Slicing a valley into transverse oscillators

(a) A particle in two dimensions has H = −∇² + V with V = x⁴/2 − x² + (x²/2 + 4)²y² (ħ²/2m = 1). E₀ is its lowest energy. Bound E₀ from below by solving for y at fixed x, and from above by a trial state.
(b) As in (a), with V = x⁴/2 − 3x² + (x²/2 + 4)²y².
(c) As in (a), with V = x⁴/2 − 4x² + (x²/2 + 4)²y².

Bounds are rounded outwards (lower ones down, upper ones up). Gaps and percentages come from the rounded numbers as printed.

(a) At fixed x the y oscillator has energy at least x²/2 + 4. So E₀ is at least the lowest level of a particle on the line, for which now V = x⁴/2 − x²/2 + 4. Its ground state is even, so work on x > 0. For real W(x), integrating ‖ψ′ + Wψ‖² by parts gives H = A†A + U, with A = d/dx + W and U = V + W′ − W² (W(0) = 0 leaves no boundary term). As A†A ≥ 0, E₀ ≥ inf U, and a number lies under U if the difference can be written with no negative term.

With W = ax, U = x⁴/2 − (a² + 1/2)x² + a + 4, and inf U is largest near a = 0.590. For W = x/2,
  W′ = 1/2 and W² = x²/4
  U = x⁴/2 − 3x²/4 + 9/2
  U − 135/32 = x⁴/2 − 3x²/4 + 9/32 = (1/2)(x² − 3/4)² ≥ 0
so E₀ ≥ 135/32 > 4.218.

With W = bx² + ax, U = (1/2 − b²)x⁴ − 2abx³ − (a² + 1/2)x² + 2bx + a + 4, and inf U is largest near a = 0.477 and b = 0.328. For W = x²/3 + 7x/15,
  W′ = 2x/3 + 7/15 and W² = x⁴/9 + 14x³/45 + 49x²/225
  U = 7x⁴/18 − 14x³/45 − 323x²/450 + 2x/3 + 67/15
  U − 67/15 = 7x⁴/18 − 14x³/45 − 323x²/450 + 2x/3 = (7/18)x²(x − 1)² + (7/15)x(x − 83/70)² + 37x/3500 ≥ 0
so E₀ ≥ 67/15 > 4.466.

Upper bound, in the plane. Under ψ², let x and y be independent Gaussians with variances α and β, and means 0. The Gaussian has ⟨H⟩ = 1/(4α) + 1/(4β) + 3α²/2 − α + β(3α²/4 + 4α + 16), and α = 1/2 and β = 1/8 give E₀ ≤ 1/2 + 2 − 1/8 + 291/128 = 595/128 < 4.649.

So 4.466 ≤ E₀ ≤ 4.649, a gap of 3.6% of the zero-point energy (5.10). Numerically (uncertified) E₀ ≈ 4.5965. On the same scale the lower bounds 4.218 and 4.466 miss it by 7.4% and 2.6%, and the upper by 1.0%. The problem on the line has its level near 4.5939, so slicing causes 2.0% of the best lower bound's miss.

(b) At fixed x the y oscillator has energy at least x²/2 + 4. So E₀ is at least the lowest level of a particle on the line, for which now V = x⁴/2 − 5x²/2 + 4.

With W = ax², U = (1/2 − a²)x⁴ − 5x²/2 + 2ax + 4, and inf U is largest near a = 0.233. For W = x²/4,
  W′ = x/2 and W² = x⁴/16
  U = 7x⁴/16 − 5x²/2 + x/2 + 4
  U − 37/30 = 7x⁴/16 − 5x²/2 + x/2 + 83/30 = (x − 5/3)²(7x²/16 + 35x/24 + 575/1008) + (145/252)(x − 43/30)² ≥ 0
so E₀ ≥ 37/30 > 1.23.

With W = bx² + ax, U = (1/2 − b²)x⁴ − 2abx³ − (a² + 5/2)x² + 2bx + a + 4, and inf U is largest near a = −0.860 and b = 0.707. For W = 2x²/3 − 5x/6,
  W′ = 4x/3 − 5/6 and W² = 4x⁴/9 − 10x³/9 + 25x²/36
  U = x⁴/18 + 10x³/9 − 115x²/36 + 4x/3 + 19/6
  U − 2 = x⁴/18 + 10x³/9 − 115x²/36 + 4x/3 + 7/6 = (x − 3/2)²(x²/18 + 23x/18 + 37/72) + 1/96 ≥ 0
so E₀ ≥ 2.

Upper bound, in the plane. The Gaussian has ⟨H⟩ = 1/(4α) + 1/(4β) + 3α²/2 − 3α + β(3α²/4 + 4α + 16), and α = 1 and β = 1/8 give E₀ ≤ 1/4 + 2 − 3/2 + 83/32 = 107/32 < 3.35.

So 2.00 ≤ E₀ ≤ 3.35, a gap of 19% of the zero-point energy (7.18). Numerically (uncertified) E₀ ≈ 2.683. On the same scale the lower bounds 1.23 and 2.00 miss it by 20% and 9.5%, and the upper by 9.3%. The problem on the line has its level near 2.677, so slicing causes 0.88% of the best lower bound's miss.

(c) At fixed x the y oscillator has energy at least x²/2 + 4. So E₀ is at least the lowest level of a particle on the line, for which now V = x⁴/2 − 7x²/2 + 4.

With W = ax², U = (1/2 − a²)x⁴ − 7x²/2 + 2ax + 4, and inf U is largest near a = 0.148. For W = x²/4,
  W′ = x/2 and W² = x⁴/16
  U = 7x⁴/16 − 7x²/2 + x/2 + 4
  U + 17/8 = 7x⁴/16 − 7x²/2 + x/2 + 49/8 = (x − 2)²(7x²/16 + 7x/4 + 5/4) + (1/2)(x − 3/2)² ≥ 0
so E₀ ≥ −17/8 > −2.13.

With W = bx² + ax, U = (1/2 − b²)x⁴ − 2abx³ − (a² + 7/2)x² + 2bx + a + 4, and inf U is largest near a = −1.14 and b = 0.707. For W = 2x²/3 − x,
  W′ = 4x/3 − 1 and W² = 4x⁴/9 − 4x³/3 + x²
  U = x⁴/18 + 4x³/3 − 9x²/2 + 4x/3 + 3
  U + 1 = x⁴/18 + 4x³/3 − 9x²/2 + 4x/3 + 4 = (x − 2)²(x²/18 + 14x/9 + 1/9) + (25/18)(x − 8/5)² ≥ 0
so E₀ ≥ −1.

Upper bound, in the plane. The Gaussian has ⟨H⟩ = 1/(4α) + 1/(4β) + 3α²/2 − 4α + β(3α²/4 + 4α + 16), and α = 7/6 and β = 1/6 give E₀ ≤ 3/14 + 3/2 − 21/8 + 347/96 = 1817/672 < 2.71.

So −1.00 ≤ E₀ ≤ 2.71, a gap of 45% of the zero-point energy (8.33). Numerically (uncertified) E₀ ≈ 0.331. On the same scale the lower bounds −2.13 and −1.00 miss it by 30% and 16%, and the upper by 29%. The problem on the line has its level near 0.322, so slicing causes 0.68% of the best lower bound's miss.